A one-dimensional mixture of one Bose gas and two Fermi gases with contact repulsion

Spinless particles fill an infinite line, with ħ = 1, total density 1 and pair potentials λc δ(x − x′). We bound the ground-state energy per particle, E, at λ = 0.02, 0.2, 0.5 and 10.

Species | Density | Mass | c with A | c with B | c with C
A (boson) | 0.7 | 1 | 4 | 1 | 2
B (fermion) | 0.2 | 1 | 1 | – | 2
C (fermion) | 0.1 | 1 | 2 | 2 | –

Bounds on E and e(γ) are rounded outwards (lower ones down, upper ones up). Gaps come from the printed numbers.

A Lieb–Liniger gas of density n, inverse mass μ and coupling g has the energy density μn³e(γ)/2, with γ = g/(μn). Here e rises from γ at weak coupling to π²/3, and is enclosed from its integral equation, at the unrounded γ. The lowest state of any symmetry is bosonic, so this is a lower bound for any set of species that share μ and g. Split H into such pieces, where the μ's of those that hold a species add to at most its 1/mass, and the g's of those that hold a pair to at most its λc. The pieces' energies add to a lower bound. Like fermions never meet, so their coupling counts as ∞.

λ | Piece | n | μ | g | γ | e(γ) ≥ | Energy
0.02 | ABC | 1 | 0.063 | 0.02 | 0.317 | 0.24803 | 0.007813
0.02 | AC | 0.8 | 0.19 | 0.02 | 0.132 | 0.11244 | 0.005469
0.02 | BC | 0.3 | 0.011 | 0.02 | 6.06 | 1.9267 | 0.000286
0.02 | A | 0.7 | 0.747 | 0.04 | 0.0765 | 0.067896 | 0.008698
0.02 | B | 0.2 | 0.926 | ∞ | ∞ | 3.2898 | 0.012185
0.02 | C | 0.1 | 0.736 | ∞ | ∞ | 3.2898 | 0.001211
So E ≥ 0.03566.
0.2 | ABC | 1 | 0.28 | 0.2 | 0.714 | 0.4906 | 0.06868
0.2 | AC | 0.8 | 0.26 | 0.2 | 0.962 | 0.6201 | 0.04127
0.2 | BC | 0.3 | 0.11 | 0.2 | 6.06 | 1.926 | 0.00286
0.2 | A | 0.7 | 0.46 | 0.4 | 1.24 | 0.7523 | 0.05935
0.2 | B | 0.2 | 0.61 | ∞ | ∞ | 3.289 | 0.00803
0.2 | C | 0.1 | 0.35 | ∞ | ∞ | 3.289 | 0.00058
So E ≥ 0.1807.
0.5 | ABC | 1 | 0.32 | 0.5 | 1.56 | 0.8874 | 0.1420
0.5 | AC | 0.8 | 0.27 | 0.5 | 2.31 | 1.154 | 0.0798
0.5 | BC | 0.3 | 0.27 | 0.5 | 6.17 | 1.941 | 0.0071
0.5 | A | 0.7 | 0.41 | 1 | 3.48 | 1.471 | 0.1034
0.5 | B | 0.2 | 0.41 | ∞ | ∞ | 3.289 | 0.0054
0.5 | C | 0.1 | 0.14 | ∞ | ∞ | 3.289 | 0.0002
So E ≥ 0.337.
10 | ABC | 1 | 0.95 | 10 | 10.5 | 2.346 | 1.1144
10 | AC | 0.8 | 0.0483 | 10 | 259 | 3.239 | 0.0400
10 | A | 0.7 | 0.0017 | 20 | 16800 | 3.288 | 0.0010
10 | B | 0.2 | 0.05 | ∞ | ∞ | 3.289 | 0.0007
10 | C | 0.1 | 0.0017 | ∞ | ∞ | 3.289 | 3×10⁻⁶
So E ≥ 1.156. Unused coupling: BC 10.

From above, a group of species shares one Lieb–Liniger wavefunction, with μ averaged over its particles and g over its pairs. Groups that overlap are independent, and add the mean field λc n n′ for each two of their species. Separate domains divide the line; n is then the density inside one, and its energy is weighted by its share.

λ | Group | Domain (share) | n | μ | g | γ | e(γ) ≤ | Energy
0.02 | A | 1 (1) | 0.7 | 1 | 0.08 | 0.114 | 0.09874 | 0.016934
0.02 | B | 1 (1) | 0.2 | 1 | ∞ | ∞ | 3.290 | 0.013160
0.02 | C | 1 (1) | 0.1 | 1 | ∞ | ∞ | 3.290 | 0.001645
Mean field adds 0.006400, so E ≤ 0.03814.
0.2 | A | 1 (1) | 0.7 | 1 | 0.8 | 1.14 | 0.7072 | 0.12128
0.2 | B | 1 (1) | 0.2 | 1 | ∞ | ∞ | 3.290 | 0.01316
0.2 | C | 1 (1) | 0.1 | 1 | ∞ | ∞ | 3.290 | 0.00165
Mean field adds 0.06400, so E ≤ 0.2001.
0.5 | A | 1 (1) | 0.7 | 1 | 2 | 2.86 | 1.314 | 0.2254
0.5 | B | 1 (1) | 0.2 | 1 | ∞ | ∞ | 3.290 | 0.0132
0.5 | C | 1 (1) | 0.1 | 1 | ∞ | ∞ | 3.290 | 0.0016
Mean field adds 0.1600, so E ≤ 0.401.
10 | A | 1 (0.69) | 70/69 | 1 | 40 | 39.4 | 2.981 | 1.0738
10 | BC | 2 (0.31) | 30/31 | 1 | ∞ | ∞ | 3.290 | 0.4622
So E ≤ 1.536.

Method | λ = 0.02 | λ = 0.2 | λ = 0.5 | λ = 10
E ≥, pieces of one species (0.03 s per λ) | 0.03173 | 0.1360 | 0.240 | 0.541
E ≥, pieces of up to two species (0.05 s) | 0.03522 | 0.1785 | 0.331 | 0.921
E ≥, pieces of up to three species (0.07 s) | 0.03566 | 0.1807 | 0.337 | 1.156
E ≤, all independent | 0.03814 | 0.2001 | 0.401 | 3.742
E ≤, one group | 1.64494 | 1.6450 | 1.645 | 1.645
E ≤, all apart | 0.15051 | 0.4581 | 0.723 | 1.537
E ≤, best grouping | 0.03814 | 0.2001 | 0.401 | 1.536
best gap/upper bound | 6.5% | 9.7% | 16% | 25%